Exact dimer ground states of a spin-½ chain with two dimers per cell

Each cell n ∈ ℤ has spins aₙ, bₙ, cₙ and dₙ of length ½ (ħ = 1), in that order. With Tₙ = aₙ + bₙ and Uₙ = cₙ + dₙ,

H = D + λV, D = Σₙ [0.5 Tₙ² + 0.5 Uₙ²], V = Σₙ [cₙ·Tₙ + bₙ₊₁·Tₙ − aₙ·Uₙ].

Singlets on these dimers have energy 0. Bracket the range −λ₋ ≤ λ ≤ λ₊ in which no state is lower.

Bounds are rounded outwards (lower ones down, upper ones up), but values after ≈ are rounded to the nearest. Percentages come from the printed bounds.

If C is a spin, or a sum of spins, outside a dimer of total spin T, and has length at most ℓ, then −r T²/2 ≤ C·T ≤ ℓ T²/2, with r = 1 for ℓ = ½ and ℓ + 1 otherwise, the triplet being the worst case. H ≥ 0 as long as each dimer's term in D pays for its terms in λV.

For λ > 0, the terms of V, grouped by dimer, obey (cₙ + bₙ₊₁)·Tₙ ≥ −2 Tₙ²/2 and −aₙ·Uₙ ≥ −(1/2) Uₙ²/2, so λ₊ ≥ 1/2. H is also the sum of the translates of

0.39 T₁² + 0.11 T₂² + 0.17 U₁² + 0.33 U₂² + λ[0.32 c₁·T₁ + 0.68 c₂·T₂ + b₂·T₁ − 0.32 a₁·U₁ − 0.68 a₂·U₂],

which on a₁…d₂ first turns negative at |λ| = 0.7982 for total spin 0, 0.77899 for 1, 1.0373 for 2 and 1.4469 for 3 (and no sooner for any other), so λ₊ ≥ 0.778.

Any state with ⟨λV⟩ < 0 wins once |λ| > ⟨D⟩/|⟨V⟩|. Trial states that gained little or nothing are left out. As a product state that repeats every cell, couple a₁ with b₂ to a singlet, so that ⟨a₁·b₂⟩ = −3/4; likewise c₁ with d₁. Per cell this has ⟨D⟩ = 3/4 and ⟨V⟩ = −3/4, so λ₊ ≤ 1. The best state of a finite run, with singlets elsewhere, gives λ₊ ≤ 0.9265 on a₁…b₃ (total spin 1) and 0.9142 on a₁…d₃ (1). Matrix-product states of bond dimension χ give λ₊ ≤ 0.9927/1.1235 ≤ 0.8836 (χ = 4), 0.8594/1.0521 ≤ 0.8169 (χ = 8) and 0.80644/0.99339 ≤ 0.8119 (χ = 16). The shares printed above for a₁…d₂ are rounded, so its optimized bound below is higher. Sharing each term among its copies in a cluster, equally or optimally, gives these lower bounds on λ₊:

best cluster tried of each length | equal shares | optimized | short of 0.8119 by | time
a₁…b₂ | 0.606 | 0.758 | 6.6% | 0.03 s
d₁…b₃ | 0.606 | 0.758 | 6.6% | 0.03 s
a₁…d₂ | 0.663 | 0.780 | 3.9% | 0.06 s
a₁…a₃ | 0.663 | 0.780 | 3.9% | 0.08 s
a₁…b₃ | 0.662 | 0.788 | 2.9% | 0.2 s
a₁…c₃ | 0.675 | 0.788 | 2.9% | 0.5 s
a₁…d₃ | 0.709 | 0.798 | 1.7% | 3 s

So 0.798 ≤ λ₊ ≤ 0.8119. The lower bound comes from the row a₁…d₃, and the upper from the state with χ = 16, by separate certificates that are not printed.

For λ < 0, the terms of −V, grouped by dimer, obey −(cₙ + bₙ₊₁)·Tₙ ≥ −Tₙ²/2 and aₙ·Uₙ ≥ −Uₙ²/2, so λ₋ ≥ 1. H is also the sum of the translates of

0.43 T₁² + 0.07 T₂² + 0.5 U₁² + λ[0.74 c₁·T₁ + 0.26 c₂·T₂ + b₂·T₁ − a₁·U₁],

which on a₁…c₂ first turns negative at |λ| = 1.0831 for total spin ½, 1.0278 for 3/2, 1.0305 for 5/2 and 4.0000 for 7/2, so λ₋ ≥ 1.027.

As a product state that repeats every cell, couple a₁ + c₁ (spin 1) with d₁ to total spin ½, pointing up, so that, for example, ⟨a₁·d₁⟩ = −1/2, ⟨aᶻ₁⟩ = 1/3 and ⟨dᶻ₁⟩ = −1/6; point b₁ up. Per cell this has ⟨D⟩ = 7/6 and ⟨V⟩ = 13/12, so λ₋ ≤ 14/13 ≈ 1.0769. Matrix-product states give λ₋ ≤ 1.3092/1.2634 ≤ 1.0363 (χ = 4) and 1.2695/1.2292 ≤ 1.0328 (χ = 8). The shares printed above for a₁…c₂ are rounded, so its optimized bound below is higher. Clusters give these lower bounds on λ₋:

best cluster tried of each length | equal shares | optimized | short of 1.0328 by | time
a₁…b₂ | 0.741 | 1.0297 | 0.30% | 0.02 s
a₁…c₂ | 0.884 | 1.0299 | 0.28% | 0.03 s
a₁…d₂ | 0.884 | 1.0299 | 0.28% | 0.05 s
a₁…a₃ | 0.884 | 1.0299 | 0.28% | 0.07 s
a₁…b₃ | 0.841 | 1.0312 | 0.15% | 0.1 s
a₁…c₃ | 0.947 | 1.0312 | 0.15% | 0.6 s
a₁…d₃ | 0.948 | 1.0313 | 0.15% | 3 s

So 1.0313 ≤ λ₋ ≤ 1.0328. The lower bound comes from the row a₁…d₃, and the upper from the state with χ = 8, by separate certificates that are not printed.